A band-filling lower bound for the Hubbard model on the triangular lattice at n = 5/8

Spin-½ electrons move on an infinite two-dimensional lattice. The bond vectors, in the lattice basis, are (1,0), (0,1), (1,1). Each site has six bonds.

  H = −Σ_bonds t T_ij + Σ_sites U d_i,

with T_ij = Σ_σ (c†_iσ c_jσ + h.c.), n_i = n_i↑ + n_i↓ and d_i = n_i↑ n_i↓. Here t = 1 and U = 12. There are n = 5/8 electrons per site, and e is the ground-state energy per site. How well does Pauli's principle for the Hubbard operators bound e?

Bounds are rounded outwards (lower ones down, upper ones up). Gaps and percentages come from the printed numbers.

All sites are equivalent, so a ground state averaged over lattice symmetries and spin rotations has ⟨n_iσ⟩ = 5/16. Split c_σ into ξ_σ = c_σ(1 − n_−σ) and η_σ = c_σ n_−σ. Their mean anticommutators are 11/16 and 5/16, with no cross term. On a site Σ_σ η†η = 2d and ξ†η = 0, so for any μ and λ, H − μN is a quadratic form in (ξ, η). Each level ε of the hopping matrix gives it the block [[ε − μ, ε − λ], [ε − λ, ε − μ + 6]]. Since 0 ≤ A†A ≤ {A, A†} for any sum A of these operators, the matching block of occupations lies between 0 and diag(11/16, 5/16). Its least energy f is the sum of the negative eigenvalues of that diagonal matrix times the form's block. They solve E² − τE + D = 0, with τ the product's trace and D its determinant. With both spins,
  e ≥ 0.625μ + 2 avg f(ε),
where avg is the mean over the levels.

The band is ε = −2 cos k₁ − 2 cos k₂ − 2 cos(k₁ + k₂). Let w sum the products of t over the walks of j steps from the origin to each site. By j:
    1: 1 on (−1,−1), (−1,0), (0,−1), (0,1), (1,0), (1,1). Σw² = 6.
    2: 6 on (0,0); 2 on (−2,−1), (−1,−2), (−1,−1), (−1,0), (−1,1), (0,−1), (0,1), (1,−1), (1,0), (1,1), (1,2), (2,1); 1 on (−2,−2), (−2,0), (0,−2), (0,2), (2,0), (2,2). Σw² = 90.
    3: 15 on 6 sites; 12 on (0,0); 6 on 12 sites; 3 on 12 sites; 1 on 6 sites. Σw² = 2040.
    4: 90 on (0,0); 60 on 6 sites; 48 on 6 sites; 34 on 6 sites; 16 on 12 sites; 12 on 6 sites; 6 on 6 sites; 4 on 12 sites; 1 on 6 sites. Σw² = 54810.
    5: 360 on (0,0); 340 on 6 sites; 220 on 6 sites; 200 on 6 sites; 120 on 12 sites; 75 on 6 sites; 40 on 6 sites; 35 on 12 sites; 20 on 6 sites; 10 on 12 sites; 5 on 12 sites; 1 on 6 sites. Σw² = 1588356.
    6: 2040 on (0,0); 1680 on 6 sites; 1320 on 6 sites; 1095 on 6 sites; 690 on 12 sites; 530 on 6 sites; 330 on 6 sites; 270 on 12 sites; 156 on 6 sites; 90 on 12 sites; 66 on 12 sites; 30 on 6 sites; 20 on 6 sites; 15 on 12 sites; 6 on 12 sites; 1 on 6 sites. Σw² = 47977776.
The moment M_j = avg ε^j is (−1)^j w at the start, and M_2j = Σw². These and longer walks give M_1 = 0, M_2 = 6, M_3 = −12, M_4 = 90, M_5 = −360, M_6 = 2040, M_7 = −10080 and M_8 = 54810.

A site's |t| add up to 6, so x = ε/6 lies in [−1, 1], and any polynomial p(x) ≤ f there gives a bound. It suffices that p ≤ 0, p ≤ τ and p² − τp + D ≥ 0, which exact root isolation confirms. The mean of x^j is M_j/6^j.
  μ = −0.2, λ = −2.2: τ = ε + 2.075, D = (55/128)ε − 99/128, p = −2.612x² + 1.941x − 0.362, and −0.125 + 2(−0.362 − 2.612 × 1/6) gives e ≥ −1.7197.
  μ = −0.1, λ = −2: τ = ε + 1.975, D = (121/256)ε − 3729/5120, p = 1.095x⁴ + 0.461x³ − 3.157x² + 1.925x − 0.325, and −0.0625 + 2(−0.325 − 3.157 × 1/6 + 0.461 × (−1/18) + 1.095 × 5/72) gives e ≥ −1.6640.
  μ = −0.2, λ = −1.9: τ = ε + 2.075, D = (143/256)ε − 2607/5120, p = −1.569x⁶ − 0.67x⁵ + 3.157x⁴ + 1.257x³ − 3.839x² + 1.726x − 0.23, and −0.125 + 2(−0.23 − 3.839 × 1/6 + 1.257 × (−1/18) + 3.157 × 5/72 − 0.67 × (−5/108) − 1.569 × 85/1944) gives e ≥ −1.6411.
For the last, with each entry rounded from its exact value:
ε | τ | D | roots | f | p
−6 | −3.925 | −3.861 | −4.740, 0.815 | −4.740 | −4.794
−4.5 | −2.425 | −3.023 | −3.332, 0.907 | −3.332 | −3.336
−3 | −0.925 | −2.185 | −2.011, 1.086 | −2.011 | −2.016
−1.5 | 0.575 | −1.347 | −0.908, 1.483 | −0.908 | −0.908
0 | 2.075 | −0.509 | −0.222, 2.297 | −0.222 | −0.230
1.5 | 3.575 | 0.329 | 0.094, 3.481 | 0 | −0.008
3 | 5.075 | 1.167 | 0.241, 4.834 | 0 | −0.018
4.5 | 6.575 | 2.004 | 0.320, 6.255 | 0 | −0.004
6 | 8.075 | 2.842 | 0.369, 7.706 | 0 | −0.168

Upper bounds come from trial states. Uncorrelated sites, filled at random so as to minimize just the on-site terms, have energy 0. A Hartree–Fock state in a quadrupled cell (local spins up to 0.25, hardly any net spin) gives e ≤ −1.0527. Separate strips holding 5/6 of the bonds, in matrix-product states of bond dimension 120, give e ≤ −1.2142. A gap is the distance from a lower bound to −1.2142, relative to the energy 1.2142 gained over the uncorrelated sites.

Higher degrees use longer walks:
highest degree allowed | μ | λ | lower bound | gap | seconds
2 | −0.2 | −2.2 | −1.7197 | 42% | 0.2
4 | −0.1 | −2 | −1.6640 | 37% | 0.2
6 | −0.2 | −1.9 | −1.6411 | 35% | 0.2
8 | −0.17 | −1.73 | −1.6298 | 34% | 0.2
12 | −0.17 | −1.72 | −1.6276 | 34% | 0.4
16 | −0.16 | −1.72 | −1.6234 | 34% | 0.5
24 | −0.17 | −1.7 | −1.6215 | 34% | 1

Bounding the two parts of H separately gives −2.0004 for the free band (at degree 24) and 0 for the on-site term, a gap of 65%. The table's last row closes 48% of that. With λ = μ, so that no multiple of ξ†η = 0 is added to H − μ Σ c†c, degree 24 gives −1.7942 in place of −1.6215.

Anderson's bound instead spreads one cell of H − μN over equivalent terms of an operator h on the sites 00 01 10 11 12 21, numbered from 1, and takes its lowest level over all particle numbers. Sites are named by position, so 10 is the site at (1,0). The best weights, at μ = 0.56, round to
  h = −0.2(T_12 + T_13)/2 − 0.52 T_14 − 1.08(T_24 + T_34)/2 − 0.08(T_25 + T_36)/2 − 1.12(T_45 + T_46)/2 + 1.33 d_1 + 2.35(d_2 + d_3)/2 + 6.48 d_4 + 1.84(d_5 + d_6)/2 − 0.13 n_1 − 0.17(n_2 + n_3)/2 − 0.21 n_4 − 0.05(n_5 + n_6)/2.
With 0, 1, 2, … electrons the lowest levels are about 0.00, −1.41, −2.229, −2.246, −2.245, −2.19, −1.87, −1.04, −0.13, 0.91, 2.16, 4.35, 10.88. The proved minimum gives e ≥ −2.2465 + 0.56 × 0.625 = −1.8965. A separate certificate, not shown, has less rounded coefficients, and its own minimum over all particle numbers gives −1.8955.
Below, U varies, and new upper bounds are from mean-field states.
U | separate parts | degree 24 | cluster | upper bound
3 | −2.0004 | −1.8076 | −2.2488 | −1.6971
6 | −2.0004 | −1.7156 | −2.0942 | −1.4105
12 | −2.0004 | −1.6215 | −1.8955 | −1.2142
24 | −2.0004 | −1.5417 | −1.7140 | −0.8346
48 | −2.0004 | −1.4849 | −1.5887 | −0.8346
The cluster never beats the degree-24 bound here.

Result: −1.6215 ≤ e ≤ −1.2142, a gap of 34%. The lower bound comes from band filling at degree 24, by a separate certificate that is not shown. The best mean-field energy found, −1.0527, is too high by 0.1615 to 0.5688.